The equation of state of the t–J model on the three-leg ladder

Spin-½ electrons move on an infinite one-dimensional lattice with sites A, B and C in each cell, and the operators c are projected so that no site is doubly occupied. Each cell's bonds, with the far end's cell offset in brackets, are of three types:
  α (legs): A–A(1), C–C(1), with t = 1, J = 1.5
  β (legs): B–B(1), with t = 1, J = 1.5
  γ (rungs): A–B, B–C, with t = 0.5, J = 0.38
Coordination numbers are 3 for A and C, and 4 for B.

  H = Σ_bonds [−t T_ij + J(S_i·S_j − (1/4) n_i n_j)],

with T_ij = Σ_σ (c†_iσ c_jσ + h.c.), n_i = n_i↑ + n_i↓ and S_i the spin at i. Let e(n) be the ground-state energy per site at n electrons per site. What do bounds on it prove about the chemical potential, the charge gap at n = 1/3 and phase separation?

Bounds are rounded outwards (lower ones down, upper ones up), the lines' intercepts down and trial values Φ up. Percentages come from the printed numbers.

Lower bounds come from Anderson's argument. In a symmetry-averaged state equivalent terms have equal means, so one cell of H − μ Σ n_i has the same mean as any cluster operator h with the same total coefficient for each type of term. That mean is at least the lowest level of h over all particle numbers. The equivalent sites are A ~ C. The coefficients are optimized on the sites A0 B0 A1 B1 A2, and then on A0 B0 A1 B1 A2 B2 A3 B3 A4 B4, there with T_ij and S_i·S_j allowed on further pairs, in 8 s a point. Sites are named by position, so B1 is site B of cell 1. Upper bounds are from matrix-product states of bond dimension up to 56. The gap between the two is given relative to the energy that the upper bound gains over uncorrelated sites, filled at random.

At n = 1/3, with sites numbered from 1 as listed, the coefficients on five sites, at μ = −2.22, round to
  h = −0.92 T_13 − 1.08 T_35 − T_24 − 0.11 T_12 − 0.89 T_34 + 1.37 S_1·S_3 + 1.63 S_3·S_5 + 1.5 S_2·S_4 + 0.09 S_1·S_2 + 0.67 S_3·S_4 − 0.2 n_1 n_3 − 0.55 n_3 n_5 − 0.375 n_2 n_4 + 0.3 n_1 n_2 − 0.49 n_3 n_4 + 0.79 n_1 + 2.64 n_3 + 1.01 n_5 + 0.83 n_2 + 1.39 n_4.
With 0, 1, 2, … electrons the lowest levels are about 0.00, −0.286, −0.288, 0.32, 1.06, 2.68. The proved minimum gives e ≥ [−0.2880 − 2.22]/3 = −0.836.

The table's other lower bounds, including all those on 10 sites, come from separate certificates that are not shown. Unless stated otherwise, what follows uses the better lower bound in each row. Each certificate holds at every density, as a line of slope μ below e(n).
n | lower bound, 5 sites | lower bound, 10 sites | upper bound | uncorrelated sites | gap | the better bound's line
1/9 | −0.301 | −0.298 | −0.284 | −0.005 | 5.0% | −0.018 − 2.526n
1/6 | −0.452 | −0.437 | −0.403 | −0.012 | 8.7% | −0.019 − 2.508n
1/3 | −0.836 | −0.748 | −0.684 | −0.049 | 10% | −0.25 − 1.494n
1/2 | −1.084 | −0.950 | −0.862 | −0.110 | 12% | −0.421 − 1.058n
2/3 | −1.244 | −1.093 | −0.976 | −0.195 | 15% | −0.742 − 0.527n
7/9 | −1.346 | −1.144 | −1.042 | −0.265 | 13% | −0.836 − 0.397n
5/6 | −1.342 | −1.159 | −1.063 | −0.304 | 13% | −1.009 − 0.181n
Exactly, e(0) = 0.

Since e is convex, its slopes on either side of n lie between those of any chords to a lower and a higher density. The best chords give:
  n = 1/9: μ ≥ (−0.298 − 0)/(1/9) ≥ −2.69 and μ ≤ (−0.403 + 0.298)/(1/18) ≤ −1.89
  n = 1/6: μ ≥ (−0.437 − 0)/(1/6) ≥ −2.63 and μ ≤ (−0.684 + 0.437)/(1/6) ≤ −1.48
  n = 1/3: μ ≥ (−0.748 + 0.403)/(1/6) ≥ −2.07 and μ ≤ (−0.862 + 0.748)/(1/6) ≤ −0.68
  n = 1/2: μ ≥ (−0.950 + 0.684)/(1/6) ≥ −1.60 and μ ≤ (−1.063 + 0.950)/(1/3) ≤ −0.33
  n = 2/3: μ ≥ (−1.093 + 0.684)/(1/3) ≥ −1.23 and μ ≤ (−1.063 + 1.093)/(1/6) ≤ 0.18
  n = 7/9: μ ≥ (−1.144 + 0.862)/(5/18) ≥ −1.02 and μ ≤ (−1.063 + 1.144)/(1/18) ≤ 1.46
  n = 5/6: μ ≥ (−1.159 + 0.862)/(1/3) ≥ −0.90
The charge gap at n = 1/3, the jump of the slope, is at most −0.68 + 2.07 = 1.39. Chords cannot show that it is positive.

If two densities coexist, e is linear between them. That rules out these pairs, and any that enclose them:
  0 and 1/3: mixed with weights 2/3 and 1/3, they have energy at least −0.250, but e(1/9) ≤ −0.284;
  1/9 and 1/2: mixed with weights 3/7 and 4/7, they have energy at least −0.671, but e(1/3) ≤ −0.684;
  1/6 and 2/3: mixed with weights 2/3 and 1/3, they have energy at least −0.656, but e(1/3) ≤ −0.684.

At a given μ the density minimizes e − μn. A line a + sn and a trial value Φ of e − μn then require a + (s − μ)n ≤ Φ.
  At μ = −2.1 the state with n = 1/6 reaches −0.053, so n ≥ (−0.053 + 0.019)/(−2.508 + 2.1) ≥ 0.08 and n ≤ (−0.053 + 0.250)/(−1.494 + 2.1) ≤ 0.33.
  At μ = −1.6 the state with n = 1/3 reaches −0.150, so n ≥ (−0.150 + 0.019)/(−2.508 + 1.6) ≥ 0.14 and n ≤ (−0.150 + 0.421)/(−1.058 + 1.6) ≤ 0.50.
  At μ = −1.1 the state with n = 1/3 reaches −0.317, so n ≥ (−0.317 + 0.019)/(−2.508 + 1.1) ≥ 0.21 and n ≤ (−0.317 + 0.836)/(−0.397 + 1.1) ≤ 0.74.
  At μ = −0.6 the state with n = 2/3 reaches −0.576, so n ≥ (−0.576 + 0.250)/(−1.494 + 0.6) ≥ 0.36.